The hyperfine ground state of a vacancy with 15 nuclei

A spin 1, S₁, has H = Σ A S₁·I (model values, MHz) with 6 × ¹⁴N (I = 1, A = 24), 6 × ¹⁴N (I = 1, A = 15) and 3 × ¹¹B (I = 3/2, A = 3). Bound the lowest energy E₀.

Bounds are rounded outwards (lower ones down, upper ones up), term by term in the sums for δ. Errors come from the printed bounds.

E₀ is at least the sum of the minima of H's parts, and for spins a ≤ b a dot product lies between −a(b+1) and ab. Nucleus by nucleus, E₀ ≥ −6×24×1×(1 + 1) − 6×15×1×(1 + 1) − 3×3×1×(3/2 + 1) = −490.5.

Call the groups' total spins S₂ to S₄. A star of bonds has no sign problem, so by Perron–Frobenius the ground state has each at its largest size, K = 6×1 = 6 for S₂, 6×1 = 6 for S₃ and 3×3/2 = 9/2 for S₄. Lieb–Mattis gives its total spin, S = |6 + 6 + 9/2 − 1| = 31/2. The collinear state gives E₀ ≤ −1×(24×6 + 15×6 + 3×9/2) = −247.5, and group by group E₀ ≥ −24×1×(6 + 1) − 15×1×(6 + 1) − 3×1×(9/2 + 1) = −289.5.

Slice the couplings into nested layers, each with one coupling to a sum of spins S(…):
  9 S₁·S₂ ≥ −9×1×(6 + 1) = −63
  12 S₁·S(2,3) ≥ −12×1×(12 + 1) = −156
  3 S₁·S(2,3,4) ≥ −3×1×(33/2 + 1) = −52.5
So E₀ ≥ −271.5.

Split S₁ into 2 spins 1/2, and minimize each alone. For spin 1/2 and A > 0 the ground state has every group up and the central spin down, mixed with single flip-flops. Its energy is −ΣAK/2 − δ, where the secular equation reads δ = Σ A²K/(2ΣAK + 2δ − A). Here 2ΣAK = 495 and A²K = 24²×6 = 3456, 15²×6 = 1350, 3²×9/2 = 40.5. The right side falls with δ, so upper and lower bounds alternate, starting from half the largest A:
  δ ≤ 12 gives δ ≥ 3456/495 + 1350/504 + 40.5/516 ≥ 6.981 + 2.678 + 0.078 = 9.737
  δ ≥ 9.737 gives δ ≤ 3456/490.474 + 1350/499.474 + 40.5/511.474 ≤ 7.047 + 2.703 + 0.08 = 9.83
So E₀ ≥ −2×(495/4 + 9.83) = −267.16.

From above, couple spins of sizes a and b to c (a ⊗ b → c), step by step. In a coupled state Sᵢ acts as gᵢS(X) (projection theorem), with g = 1 at first. Joining X to Y adds the energy G times the product S(X)·S(Y), where G = Σ A gᵢgⱼ over the bonds between them:
  Align S(2,3) to 12: g = 1/2.
  S₁ with S(2,3), 1 ⊗ 12 → 11: product (132 − 2 − 156)/2 = −13, G = 24×(1/2) + 15×(1/2) = 19.5, energy −253.5; g scales by (2 − 13)/132 = −1/12 and 13/12.
  S(1,2,3) with S₄, 11 ⊗ 9/2 → 31/2: product (255.75 − 132 − 24.75)/2 = 49.5, G = 3×(−1/12) = −0.25, energy −12.375.
So E₀ ≤ −253.5 − 12.375 = −265.875, with S = 31/2.

Diagonalizing 10 states certifies −267.079 ≤ E₀ ≤ −267.078 MHz. Measured from the upper end, and relative to the 19.578 that it gains below the collinear state, the errors are 1141% for nuclei, 115% for groups, 23% for layers, 0.42% for δ and 6.1% for the coupled state. At total Sᶻ = 31/2, ⟨Sᶻ⟩ ≈ −0.921 for S₁, 5.944 for S₂, 5.978 for S₃ and 4.499 for S₄.